Bounds on the magnetization of the t–J model on the two-leg ladder with flux π at n = 3/4

Spin-½ electrons move on an infinite one-dimensional lattice with sites A and B in each cell, and the operators c are projected so that no site is doubly occupied. Each cell's bonds, with the far end's cell offset in brackets, are of two types:
  α: A–A(1), with t = 1, J = 2; B–B(1), with t = −1, J = 2
  β (rungs): A–B, with t = 2, J = 8
Each site has three bonds.

  H = Σ_bonds [−t T_ij + J(S_i·S_j − (1/4) n_i n_j)],

with T_ij = Σ_σ (c†_iσ c_jσ + h.c.), n_i = n_i↑ + n_i↓ and S_i the spin at i. There are n = 3/4 electrons per site, or 3/2 per cell. Let m be twice the total Sᶻ per site, and e(m) the lowest energy per site at that m. How large can m be in a ground state, with and without a field term −b m?

Bounds are rounded outwards (lower ones down, upper ones up), the lines' intercepts down and trial values Φ up. Percentages come from the printed numbers, and the percentage of saturation is rounded up.

Lower bounds come from Anderson's argument. In a symmetry-averaged state equivalent terms have equal means, so one cell of H − μ Σ n_i − 2bSᶻ has the same mean as any cluster operator h with the same total coefficient for each type of term. That mean is at least the lowest level of h over all particle numbers. All sites are equivalent. Symmetries may change signs of c, so within a type a hopping on a bond of opposite t counts with a minus sign. The coefficients are optimized on the sites A0 B0 A1 B1 A2, and then on A0 B0 A1 B1 A2 B2 A3 B3 A4, in 7 s a point. Sites are named by position, so B1 is site B of cell 1. Upper bounds are from matrix-product states of bond dimension up to 56. The gap between the two is given relative to the energy 2.578 that the lowest trial state gains over uncorrelated sites, filled at random. These have energy −0.844.

At m = 1/12, with sites numbered from 1 as listed, the coefficients on five sites, at μ = −4.59 and b = 1.68, round to
  h = −0.81 T_13 + 0.75 T_24 − 0.44 T_35 − 0.93 T_12 − 1.07 T_34 + 1.45 S_1·S_3 + 1.68 S_2·S_4 + 0.87 S_3·S_5 + 2.99 S_1·S_2 + 5.01 S_3·S_4 − 0.41 n_1 n_3 − 0.33 n_2 n_4 − 0.26 n_3 n_5 − 0.87 n_1 n_2 − 1.13 n_3 n_4 + 1.73 n_1 + 1.81 n_2 + 3 n_3 + 2.49 n_4 + 0.15 n_5 − 1.44 Sᶻ_1 − 1.33 Sᶻ_2 − 2.11 Sᶻ_3 − 1.85 Sᶻ_4 + 0.01 Sᶻ_5.
With 0, 1, 2, … electrons the lowest levels are about 0.00, −0.137, −0.137, −0.131, −0.138, −0.139. The proved minimum gives e ≥ [−0.1390 − 4.59 × 1.5 + 1.68 × 1/6]/2 = −3.372. A separate certificate, not shown, has less rounded coefficients, and its own minimum over all particle numbers gives −3.370.

At m = 7/12, the coefficients on five sites, at μ = −3.18 and b = 5.06, round to
  h = −0.95 T_13 + 0.56 T_24 − 0.49 T_35 − 0.73 T_12 − 1.27 T_34 + 1.85 S_1·S_3 + 0.65 S_2·S_4 + 1.5 S_3·S_5 + 4.49 S_1·S_2 + 3.51 S_3·S_4 − 0.3 n_1 n_3 − 0.16 n_2 n_4 − 0.54 n_3 n_5 − 1.17 n_1 n_2 − 0.83 n_3 n_4 + 1.83 n_1 + 1.35 n_2 + 1.85 n_3 + 0.75 n_4 + 0.58 n_5 − 5.6 Sᶻ_1 − 4.45 Sᶻ_2 − 6.05 Sᶻ_3 − 3.4 Sᶻ_4 − 0.74 Sᶻ_5.
The levels are about 0.00, −2.70, −4.511, −4.513, −4.514, −4.513. The proved minimum gives e ≥ [−4.5137 − 3.18 × 1.5 + 5.06 × 7/6]/2 ≥ −1.691. A separate certificate with less rounded coefficients gives −1.690.

The table's other lower bounds, including all those on 9 sites, come from separate certificates that are not shown. Unless stated otherwise, what follows uses the better lower bound in each row. Full polarization is m = 3/4. Each certificate holds at every m, as a line of slope b below e(m).
m | lower bound, 5 sites | lower bound, 9 sites | upper bound | gap | the better bound's line
0 | −3.465 | −3.454 | −3.422 | 1.2% | −3.454
1/12 | −3.370 | −3.311 | −3.273 | 1.5% | −3.474 + 1.946m
1/4 | −3.019 | −2.928 | −2.896 | 1.2% | −3.691 + 3.05m
5/12 | −2.428 | −2.367 | −2.299 | 2.6% | −3.987 + 3.886m
1/2 | −2.085 | −2.020 | −1.955 | 2.5% | −4.253 + 4.465m
7/12 | −1.690 | −1.611 | −1.563 | 1.9% | −4.7 + 5.295m
3/4 | −0.708 | −0.703 | −0.673 | 1.2% | –
At full polarization any large enough b will do, so no line is listed.

Without a field, no line may lie above a trial energy at the ground state's m. Here the state with m = 0 reaches −3.422, so m ≤ (−3.422 + 3.474)/1.946 ≤ 0.03. That is 4% of saturation at most. By convexity and spin reversal e(0) is the minimum, so full polarization costs at least −0.703 + 3.422 = 2.719 and at most −0.673 + 3.454 = 2.781 per site. To beat the state with m = 7/12, saturation needs b ≥ (−0.703 + 1.563)/(1/6) ≥ 5.160.

In a field, m minimizes e − bm. A line a + sm and a trial value Φ of e − bm then require a + (s − b)m ≤ Φ.
  At b = 1 the state with m = 0 reaches −3.422, so m ≤ (−3.422 + 3.474)/(1.946 − 1) ≤ 0.06.
  At b = 2 the state with m = 1/12 reaches −3.439, so m ≤ (−3.439 + 3.691)/(3.05 − 2) ≤ 0.24.
  At b = 3 the state with m = 1/4 reaches −3.646, so m ≥ (−3.646 + 3.474)/(1.946 − 3) ≥ 0.16 and m ≤ (−3.646 + 3.987)/(3.886 − 3) ≤ 0.39.
  At b = 4 the state with m = 5/12 reaches −3.965, so m ≥ (−3.965 + 3.691)/(3.05 − 4) ≥ 0.28 and m ≤ (−3.965 + 4.700)/(5.295 − 4) ≤ 0.57.

Convexity also brackets the field that holds a given m between chords:
  m = 1/12: b ≥ (−3.311 + 3.422)/(1/12) ≥ 1.33 and b ≤ (−2.896 + 3.311)/(1/6) ≤ 2.49
  m = 1/4: b ≥ (−2.928 + 3.273)/(1/6) ≥ 2.07 and b ≤ (−2.299 + 2.928)/(1/6) ≤ 3.78
  m = 5/12: b ≥ (−2.367 + 2.896)/(1/6) ≥ 3.17 and b ≤ (−1.563 + 2.367)/(1/6) ≤ 4.83
  m = 1/2: b ≥ (−2.020 + 2.896)/0.25 ≥ 3.50 and b ≤ (−0.673 + 2.020)/0.25 ≤ 5.39
  m = 7/12: b ≥ (−1.611 + 2.299)/(1/6) ≥ 4.12 and b ≤ (−0.673 + 1.611)/(1/6) ≤ 5.63